Ground-state phase diagram of the Ising model on the cubic lattice of linked octahedra

The infinite cubic lattice of linked octahedra consists of the integer points (x, y, z) with exactly two coordinates divisible by 3, with metric R² = x² + y² + z². Each site has a spin σ = ±1, and H = Σ J σᵢσⱼ − Σ h σᵢ, counting each pair once, with couplings labelled by symmetry class.

class | R² | example | pairs per site
1 | 1 | (1,0,0) to (2,0,0) | 1/2
2 | 2 | (1,0,0) to (0,1,0) | 2
3 | 4 | (−1,0,0) to (1,0,0) | 1/2

Bound the ground-state energy per site, E₀, for all real J₁, J₂, J₃ and h.

With spatial averages M = ⟨σ⟩ and C = ⟨σᵢσⱼ⟩, the energy per site is E = −hM + (1/2)J₁C₁ + 2J₂C₂ + (1/2)J₃C₃. An inequality that holds in every state of a small cluster can be averaged over all the cluster's symmetry images. That makes it a linear constraint on these moments in any configuration, periodic or not. Below, a, b, c, … are the values on a cluster's sites, in order, and brackets give the classes of their pairs. A star marks the image under reversal of all spins.

On the pair a (−1,0,0), b (1,0,0) [in class 3], L₁ = ⟨(1−a)(1−b)⟩ = 1 − 2M + C₃ ≥ 0.
On (1,0,0), (0,1,0) [in class 2], L₂ = ⟨(1−a)(1−b)⟩ = 1 − 2M + C₂ ≥ 0.
On (1,0,0), (2,0,0) [in class 1], L₃ = ⟨(1−a)(1−b)⟩ = 1 − 2M + C₁ ≥ 0.
On the right triangle a (−1,0,0), b (1,0,0), c (0,1,0) [ac, bc in class 2; ab in 3], ⟨(a+b−c)²⟩ = 3 − 4C₂ + 2C₃ ≥ 1, as the sum is odd, so L₄ = 1 − 2C₂ + C₃ ≥ 0.
On (1,0,0), (0,1,0), (0,0,1) [all pairs in class 2], (a+b+c)² ≥ 1 gives L₅ = 1 + 3C₂ ≥ 0.
On the regular octahedron a (0,0,−1), b (0,−1,0), c (−1,0,0), d (1,0,0), e (0,1,0), f (0,0,1) [ab, ac, ad, ae, bc, bd, bf, ce, cf, de, df, ef in 2; af, be, cd in 3], ⟨(a+b+c+d+e+f−1)²⟩ = 7 − 12M + 24C₂ + 6C₃ ≥ 1, so L₆ = 1 − 2M + 4C₂ + C₃ ≥ 0.
On the sites of L₆, ⟨(a+b+c+d+e+f−3)²⟩ = 15 − 36M + 24C₂ + 6C₃ ≥ 1, so L₇ = 7 − 18M + 12C₂ + 3C₃ ≥ 0.

These and their starred images, with the obvious 1 − C₁ ≥ 0 and 1 − C₃ ≥ 0, enclose a polytope with 20 vertices, listed here up to reversal. As E is linear, its least value at a vertex bounds E₀ from below.

vertex | k with Lₖ = 0 | M | C₁ | C₂ | C₃ | E
I | 1, 2, 3, 4 | 1 | 1 | 1 | 1 | (J₁ + 4J₂ + J₃ − 2h)/2
II | 1, 2, 3, 7 | 2/3 | 1/3 | 1/3 | 1/3 | (J₁ + 4J₂ + J₃ − 4h)/6
III | 2, 5, 6, 7 | 1/3 | 1 | −1/3 | 1 | (3J₁ − 4J₂ + 3J₃ − 2h)/6
IV | 1, 3, 6, 7 | 1/3 | −1/3 | 0 | −1/3 | (−J₁ − J₃ − 2h)/6
V | 1, 1*, 3, 3*, 4, 6, 6* | 0 | −1 | 0 | −1 | (−J₁ − J₃)/2
VI | 1, 2, 7 | 2/3 | 1 | 1/3 | 1/3 | (3J₁ + 4J₂ + J₃ − 4h)/6
VII | 1, 6, 7 | 1/3 | 1 | 0 | −1/3 | (3J₁ − J₃ − 2h)/6
VIII | 2, 3, 5, 6, 7 | 1/3 | −1/3 | −1/3 | 1 | (3J₃ − J₁ − 4J₂ − 2h)/6
IX | 1, 1*, 4, 6, 6* | 0 | 1 | 0 | −1 | (J₁ − J₃)/2
X | 5, 6, 6* | 0 | 1 | −1/3 | 1/3 | (3J₁ − 4J₂ + J₃)/6
XI | 3, 3*, 4 | 0 | −1 | 1 | 1 | (4J₂ + J₃ − J₁)/2
XII | 3, 3*, 5 | 0 | −1 | −1/3 | 1 | (3J₃ − 3J₁ − 4J₂)/6
XIII | 3, 3*, 5, 6, 6* | 0 | −1 | −1/3 | 1/3 | (J₃ − 3J₁ − 4J₂)/6

Periodic structures realize these:
I: σ = +1 everywhere.
II: σ = −1 only where x ≡ 2 mod 3 (6-site cell).
III: σ = −1 only where z ≡ 1, 2 mod 3 (6-site cell).
IV: σ = −1 only where x − z ≡ 2 mod 3 (6-site cell).
V: σ = −1 only where x + y + z ≡ 1 mod 3 (6-site cell).
VI: σ = −1 only where 3x + y + 3z ≡ 1, 2 mod 6 (12-site cell).
VII: σ = −1 only where 3x + y + z ≡ 1, 2 mod 6 (12-site cell).
VIII: σ = −1 only at (0,0,−1), (2,0,0), (0,0,1), (1,0,3), with periods (3,3,0), (3,0,3), (0,3,3) (12-site cell).
IX: σ = −1 only where x − y + z ≡ 1, 2 mod 6 (12-site cell).
X: σ = −1 only at (0,0,−1), (0,1,0), (0,2,0), (0,0,1), (0,0,2), (0,0,4), with periods (3,3,0), (3,0,3), (0,3,3) (12-site cell).
XI: σ = −1 only where x + y + z ≡ 0 mod 2 (12-site cell).
XII: σ = −1 only where x + 3y + z ≡ 0, 1, 5 mod 6 (12-site cell).
XIII: σ = −1 only at (0,0,−1), (−1,0,0), (2,0,0), (0,2,0), (0,0,1), (0,1,3), with periods (3,3,0), (3,0,3), (0,3,3) (12-site cell).

As all 20 are realized, the bound is always exact. A realized vertex is a ground state wherever no adjacent vertex (in brackets) is lower, for example:
XI: J₁ ≥ h (I), J₁ + h ≥ 0 (I*), 2J₂ + J₃ ≤ 0 (V), J₂ ≤ 0 (XII).
XII: J₁ ≥ h (VIII), J₁ + h ≥ 0 (VIII*), J₂ ≥ 0 (XI), J₃ ≤ 0 (XIII).
XIII: J₂ ≥ J₃ (V), J₁ + J₃ ≥ h (VIII), J₁ + J₃ + h ≥ 0 (VIII*), J₁ ≥ 0 (X), J₃ ≥ 0 (XII).

The last table starts from the box in which each moment has its own range, and admits the Lₖ by cluster size. It counts the region's vertices and those that a structure realizes. The searches whose results were kept took 0.01 s, with candidate clusters and inequalities already listed.

inequalities | vertices | realized | relative volume
none | 16 | 2 | 8.05
up to 2 sites | 9 | 3 | 2.01
up to 3 sites | 16 | 10 | 1.15
up to 6 sites | 20 | 20 | 1.00